Lattice gas on the spinel cation lattice, with a hard core, V₂, V₄, ε_A and ε_B

The infinite spinel cation lattice has sites (1,1,−3), (3,−1,−1) of type A and (0,0,0), (2,2,0), (2,0,2), (0,2,2) of type B, repeated with periods (4,4,0), (4,0,4) and (0,4,4), with metric R² = x² + y² + z². Each site has an occupation n = 0 or 1, and H = Σ V nᵢnⱼ, counting each pair once, with couplings labelled by symmetry class. No two particles may form a pair of class 1. A particle also costs ε_A on type A and ε_B on type B.

class | R² | example | pairs per site
1 | 8 | (0,0,0) to (2,2,0), B–B | 2
2 | 11 | (−3,1,1) to (0,0,0), A–B | 4
4 | 24 | (0,0,0) to (4,−2,2), B–B | 4

Bound the least energy per site E₀ at each density θ from 0 to close packing, for (V₂, V₄, ε_A, ε_B) = (5, 1, 1, 0), (6, −2, 0, 3) and (3, −1, 0, 0).

With spatial averages θ = ⟨n⟩ and P = ⟨nᵢnⱼ⟩, the energy per site is E = 4V₂P₂ + 4V₄P₄ + (1/3)ε_A θ_A + (2/3)ε_B θ_B. An inequality that holds in every state of a small cluster can be averaged over all the cluster's symmetry images. That makes it a linear constraint on these moments in any configuration, periodic or not. Below, a, b, c, … are the values on a cluster's sites, in order, and brackets give the classes of their pairs. Coexisting domains of two structures attain the chord between their points (θ, E). Kanamori's method proves a chord to be E₀ by writing E minus the chord as a sum of nonnegative terms. Overall θ = (θ_A + 2θ_B)/3.

For (5, 1, 1, 0), E = (1/3)θ_A + 20P₂ + 4P₄. A search of periodic cells suggests these structures, with moments (θ_A, θ_B, P₂, P₄):
I: the empty lattice; (0, 0, 0, 0); θ = 0, E = 0
II: particles only where x + y + z ≡ 0 mod 8 (6-site cell, space group R-3m); (0, 1/4, 0, 0); θ = 1/6, E = 0
III: particles on type A and vacancies on type B; (1, 0, 0, 0); θ = 1/3, E = 1/3
IV: particles only where x − y − z ≡ 3, 4, 5 mod 8 (6-site cell, space group R-3m); (1, 1/4, 1/4, 0); θ = 1/2, E = 16/3

Chord I–II is exact, as E = (1/3)θ_A + 20P₂ + 4P₄ ≥ 0.
On the 5-site cluster a (0,−2,−2), b (3,−1,−1), c (0,0,0), d (2,2,0), e (2,0,2) [types BABBB; ac, cd, ce, de excluded; ab, bc, bd, be in class 2; ad, ae in 4], the integer N = a+b+c+d+e has ⟨N⟩ = θ_A + 4θ_B and ⟨N²⟩ = θ_A + 4θ_B + 8P₂ + 4P₄, so (N−1)(N−2) ≥ 0 gives L₁ = 1 − θ_A − 4θ_B + 4P₂ + 2P₄ ≥ 0.
Chord II–III is exact, as E − (2θ − 1/3) = (1/3)L₁ + (56/3)P₂ + (10/3)P₄ ≥ 0.
On the triangle a (0,0,0), b (−3,1,1), c (0,2,2) [types BAB; ac excluded; ab, bc in 2], (a+b+c−1)(a+b+c−2) ≥ 0 gives L₂ = 1 − θ_A − 2θ_B + 2P₂ ≥ 0.
Chord III–IV is exact, as E − (30θ − 29/3) = (1/3)L₁ + (28/3)L₂ + (10/3)P₄ ≥ 0.
On the regular tetrahedron a (0,0,0), b (2,2,0), c (2,0,2), d (0,2,2) [types BBBB; all pairs excluded], only one particle fits, so L₃ = 1 − 4θ_B ≥ 0.
Also 1/2 − θ = (1/6)L₃ + (1/3)(1 − θ_A), so IV is close-packed.

So at chemical potential μ the ground state has θ = 1/6 for 0 < μ < 2 and θ = 1/3 for 2 < μ < 30. A linear program at fixed θ also bounds E₀, starting from the range that the one-site moments leave each term alone (Fréchet's inequalities). The table gives its bound at the θ of II, III and IV as larger clusters are admitted, and the worst gap there, relative to |E| = 16/3 of IV.

θ | 1/6 | 1/3 | 1/2 | gap
each term alone (Fréchet) | 0 | 0 | 1/6 | 97%
plus L on ≤ 3 sites | 0 | 0 | 31/6 | 6.3%
plus L on ≤ 4 sites | 0 | 1/6 | 16/3 | 3.1%
plus L on ≤ 5 sites | 0 | 1/3 | 16/3 | 0

For (6, −2, 0, 3), E = 2θ_B + 24P₂ − 8P₄. The candidates are:
I: θ = 0, E = 0
V: particles only at (2,4,−2), (0,0,0), (4,−2,2), (−2,2,4), with periods (8,0,0), (0,8,0), (0,0,8) (24-site cell, space group P4₁32); (0, 1/4, 0, 1/8); θ = 1/6, E = −1/2
III: θ = 1/3, E = 0
VI: particles only at (2,4,−2), (3,−1,−1), (−1,3,−1), (0,0,0), (5,1,1), (1,5,1), (4,−2,2), (−1,−1,3), (3,3,3), (−2,2,4), (1,1,5), (5,5,5), with periods (8,0,0), (0,8,0), (0,0,8) (24-site cell, space group P4₁32); (1, 1/4, 1/4, 1/8); θ = 1/2, E = 11/2

On (0,0,0), (2,2,0), (4,−2,2) [types BBB; ab excluded; ac, bc in 4], (a+b−c)(a+b−c−1) ≥ 0 gives L₄ = θ_B − 2P₄ ≥ 0.
Chord I–V is exact, as E + 3θ = 4L₄ + θ_A + 24P₂ ≥ 0.
On a (2,−2,−4), b (4,0,−4), c (1,1,−3), d (2,−4,−2), e (0,−2,−2), f (6,0,−2), g (4,2,−2), k (4,−4,0), l (6,−2,0), m (0,0,0), o (2,2,0), p (1,−3,1), r (5,1,1), s (4,−2,2), t (2,0,2), u (0,2,2) [types BBABBBBBBBBAABBB], add these lines, whose means follow the arrows:
  −2(c + p + r) → −6θ_A
  3(a + b + d + f + k + l) − 4(m + o + t) − 6u → 0
  4(cm + co + mp + or + pt + rt) + 3(ac + bc + ce + cg + dp + ep + fr + gr + kp + lr + ps + rs) → 60P₂
  −(ag + be + ds + ek + fs + gl) − 2(am + bo + dm + eo + et + fo + gm + gt + kt + lt + ms + os) − 3(af + ak + bd + bl + dl + fk) → −48P₄
  2(cu + pu + ru) − (ap + br + cd + cf + kr + lp) → 0, in a further class 5, with R² = 27
  2(eg + es + gs) − 2(al + bk + df) → 0, in a further class 6′, with R² = 32
Over 1,720 allowed states the least sum is −6, so L₅ = 1 − θ_A + 10P₂ − 8P₄ ≥ 0.
Chord V–III is exact, as E − (3θ − 1) = L₅ + 14P₂ ≥ 0.
On the tetrahedron a (3,−1,−1), b (0,0,0), c (2,2,0), d (2,0,2) [types ABBB; bc, bd, cd excluded; ab, ac, ad in 2], N = a+b+c+d has ⟨N⟩ = θ_A + 3θ_B and ⟨N²⟩ = θ_A + 3θ_B + 6P₂, so (N−1)(N−2) ≥ 0 gives L₆ = 1 − θ_A − 3θ_B + 3P₂ ≥ 0.
Chord III–VI is exact, as E − (33θ − 11) = 4L₄ + 8L₆ + 3(1 − θ_A) ≥ 0.
So θ = 1/6 for −3 < μ < 3 and θ = 1/3 for 3 < μ < 33. At θ = 1/2 the linear program's bound, with Fréchet's inequalities always kept, drops from 11/2 to 9/2 without L₄. No other single L matters there.

For (3, −1, 0, 0), E = 12P₂ − 4P₄. The candidates are:
I: θ = 0, E = 0
V: θ = 1/6, E = −1/2
VII: particles only at (1,1,−3), (6,0,−2), (−2,−2,0), (4,4,0), (−2,6,0), (4,−2,2), (0,2,2), (−5,3,3), (−2,0,6), with periods (8,−4,4), (4,8,−4), (−4,4,8) (42-site cell, space group R-3); (1/7, 1/4, 0, 3/28); θ = 3/14, E = −3/7
III: θ = 1/3, E = 0
VI: θ = 1/2, E = 5/2

Chord I–V is exact, as E + 3θ = 2L₄ + θ_A + 12P₂ ≥ 0.
Chord V–VII is exact, as E − ((3/2)θ − 3/4) = (1/4)L₃ + (1/2)L₅ + 7P₂ ≥ 0.
On a (2,−2,−4), b (4,0,−4), c (1,1,−3), d (2,−4,−2), e (0,−2,−2), f (6,0,−2), g (4,2,−2), k (3,−1,−1), l (4,−4,0), m (6,−2,0), o (0,0,0), p (2,2,0), r (1,−3,1), s (5,1,1), t (4,−2,2), u (2,0,2), v (0,2,2) [types BBABBBBABBBBAABBB], add:
  −2(c + r + s) − 6k → −12θ_A
  a + b + d + f + l + m − 4(e + g + t) − 6v − 8(o + p + u) → −36θ_B
  4(co + cp + ek + gk + ko + kp + kt + ku + or + ps + ru + su) + 3(ac + bc + ce + cg + dr + er + fs + gs + lr + ms + rt + st) + ak + bk + dk + fk + kl + km → 90P₂
  ep + eu + go + gu + ot + pt − (ao + bp + do + fp + lu + mu) − 2(af + al + bd + bm + dm + fl) → −12P₄
  2(cv + rv + sv) − (ar + bs + cd + cf + ls + mr) → 0, in class 5
  2(eg + et + gt) − 2(am + bl + df) → 0, in class 6′
Over 3,440 allowed states the least sum is −12, so L₇ = 2 − 2θ_A − 6θ_B + 15P₂ − 2P₄ ≥ 0.
Chord VII–III is exact, as E − ((18/5)θ − 6/5) = (2/5)L₅ + (2/5)L₇ + 2P₂ ≥ 0.
Chord III–VI is exact, as E − (15θ − 5) = 2L₄ + 4L₆ + (1 − θ_A) ≥ 0.
So θ = 1/6 for −3 < μ < 3/2, θ = 3/14 for 3/2 < μ < 18/5 and θ = 1/3 for 18/5 < μ < 15. At θ = 1/2 the linear program's bound drops from 5/2 to 2 without L₄. No other single L matters there.

The searches whose results were kept took 0.7 s, with candidate clusters and inequalities already listed.